Second-order bounds on the π population of C5 in tetrathiafulvalene

Tetrathiafulvalene, C₆H₄S₄, has the SMILES C1=CSC(=C2SC=CS2)S1, whose order numbers its heavy atoms. It is held planar, with these (y, z) in Å and their images under y → −y and z → −z: C1 (0.67, −3.15), S3 (−1.46, −1.62), C4 (0, −0.67). Hydrogens lie on the outer bisectors, with C–H = 1.09 Å. Ĥ is the Coulomb Hamiltonian of 14 π electrons (90 more are frozen) in 10 orbitals: π₁² π₂² π₃² π₄² π₅² π₆² π₇² of Hartree–Fock (RHF) in 6-31G, and the 3 virtual π combinations closest to the STO-3G space. Its rounded integrals define a finite-basis problem, not the continuum one. Energies are in Eh, with totals counted from E(RHF) = −1819.230 Eh. The Fock levels are π₁ −0.581 (21% each on C4 and C5), π₂ −0.528, π₃ −0.438 (17% each on C4 and C5), π₄ −0.418, π₅ −0.401, π₆ −0.338, π₇ −0.245, π₈ 0.240 (42% each on C4 and C5), π₉ 0.243 and π₁₀ 0.244. Percentages are uncertified weights of orbitals on atoms and, below, of vectors in excitations i → a of the RHF determinant (only the largest are listed).

ψ is the lowest of 1280 ¹Ag states (in D₂h), and A is the π population of C5, the number of electrons in its atomic orbital, averaged over its D₂h images. Operators are projected on these states. Atomic orbitals are the valence STO-3G functions, projected on the active orbitals and Löwdin-orthogonalized. Enclose ⟨A⟩ in ψ with a width quadratic in the error of the trial states φ: the normalized Møller–Plesset wavefunctions through a given order. A sharp floor under the second level may be used. Bounds are rounded outwards. Widths are taken from the printed bounds; other table entries, intermediate steps and diagnostics use unrounded values.

As exceptions, shares of the width and ratios quoted in the text come from the printed numbers. The bound s on the sine of φ's angle to ψ is rounded up.

The one-electron matrix of A has the rounded eigenvalues 0 (×8), 0.5 (×2). Filling the unrounded ones from either end with 7 pairs gives A₋ = 0 ≤ A ≤ A₊ = 2. The second ¹Ag level (12% π₆ π₇ → π₉ π₁₀), rounded down, is β = 0.305. A verified Cholesky factorization of Ĥ − β plus a rank-one term proves that only ψ lies below it (this step needs the whole matrix, and is not timed below). Let E and a be the means in φ, r = (Ĥ − E)φ, σ = ‖r‖ and f = (A − a)φ. By Temple and Eckart, the sine of φ's angle to ψ is at most s = σ/√(σ² + (β − E)²).

For x ⊥ φ, subtracting [Ĥ, |x⟩⟨φ| − |φ⟩⟨x|] from A leaves ⟨A⟩ unchanged since ψ is an eigenstate (the hypervirial theorem). In φ, the mean becomes a′ = a − 2⟨r, x⟩ and the spread ρ = ‖f − Kx‖, where K is Ĥ − E projected off φ. Splitting ψ along and across φ then puts ⟨A⟩ between a′ ∓ 2sρ + s²(A∓ − a′ ∓ 2σ‖x‖), and solving Kx ≈ f removes the term linear in s.

Order 4 has E = −0.0842 and σ = 0.01854, so s = 0.01854/√(0.01854² + 0.3892²) ≈ 0.0476. It has a = 1.14976, ‖f‖ = 0.2462 and ⟨r, f⟩ = 0.000440. On f, K has mean 0.44383 and root mean square 0.45391, so the best multiple is x = (0.44383/0.45391²) f = 2.15 f, with ρ = 0.2462×√(1 − (0.44383/0.45391)²) ≈ 0.0516. With x minimizing ρ among m vectors f, Kf, …:
m | ms | ρ | ‖x‖ | a′ | 2sρ | lower | upper
0 | – | 0.246 | 0 | 1.14976 | 0.0234 | 1.123 | 1.176
1 | 4 | 0.0516 | 0.530 | 1.14786 | 0.00491 | 1.140 | 1.155
2 | 10 | 0.0209 | 0.567 | 1.14738 | 0.00199 | 1.1427 | 1.1514
4 | 18 | 0.00331 | 0.578 | 1.14725 | 0.000315 | 1.1442 | 1.1496
8 | 27 | 0.000187 | 0.579 | 1.14724 | 1.78×10⁻⁵ | 1.1445 | 1.1493
16 | 39 | 6.06×10⁻⁷ | 0.579 | 1.14724 | 5.77×10⁻⁸ | 1.1445 | 1.1493

At m = 4 the bounds are 1.14725 − 0.000315 − 0.00226×(1.147 + 0.021) and 1.14725 + 0.000315 + 0.00226×(0.853 + 0.021). The two terms in ρ are then 12% of the width, against 88% at m = 0. The last x is 67% π₆ → π₈ and 20% π₂ → π₈, and its largest contributions to a′ − a are −0.00066 (π₆ → π₈), −0.00024 (π₂ → π₈) and −0.00011 (π₁ π₇ → π₈²).

Diagonalization gives 1.147233, from which these errors are counted. Each row uses the first m within 15% of its best width, and the last column divides its width by 0.00897, the distance from RHF's 1.15620 to the uncertified true 1.14723 (A₋ or A₊ marks a bound no better than that):
φ | dimension | σ | s | error of a | of the last a′ | width at m = 0 | m used | lower | upper | relative width
RHF | 1 | 0.248 | 0.632 | 0.0090 | −0.0019 | 1.6 | 2 | 0.4 | 1.7 | 140
order 1 | 72 | 0.114 | 0.294 | 0.0090 | −5.1×10⁻⁵ | 0.48 | 4 | 1.03 | 1.24 | 23
order 2 | 779 | 0.0599 | 0.154 | 0.0074 | −1.6×10⁻⁵ | 0.21 | 4 | 1.116 | 1.171 | 6.1
order 3 | 1280 | 0.0335 | 0.0860 | 0.0046 | 6.3×10⁻⁶ | 0.10 | 4 | 1.137 | 1.155 | 2.0
order 4 | 1280 | 0.0185 | 0.0476 | 0.0025 | 5.5×10⁻⁶ | 0.053 | 4 | 1.1442 | 1.1496 | 0.60
order 6 | 1280 | 0.00513 | 0.0132 | 0.00052 | 6.4×10⁻⁷ | 0.014 | 8 | 1.14702 | 1.14739 | 0.041
order 8 | 1280 | 0.00122 | 0.00313 | 4.6×10⁻⁵ | 1.7×10⁻⁸ | 0.0032 | 8 | 1.147220 | 1.147242 | 0.0025

From order 1 to order 8, s falls 94-fold, the plain width 150-fold and the corrected one 9500-fold. The RHF value, 1.1561952, is first excluded by order 3, and order 8 proves that correlation in this space lowers ⟨A⟩ by 0.008953 to 0.008976. Of the uncertified shift, −0.00897, changes of occupation (chiefly π₃ −0.068, π₇ −0.061, π₈ +0.078, π₉ +0.077 and π₁₀ +0.077) supply 0.00601. The other −0.01498 is off-diagonal, A_pq times the density matrix, with its largest terms from π₁–π₇ (2×0.159×(−0.0365) ≈ −0.012), π₆–π₈ (2×0.148×(−0.0220) ≈ −0.0065) and π₂–π₆ (2×0.0370×0.0341 ≈ 0.0025).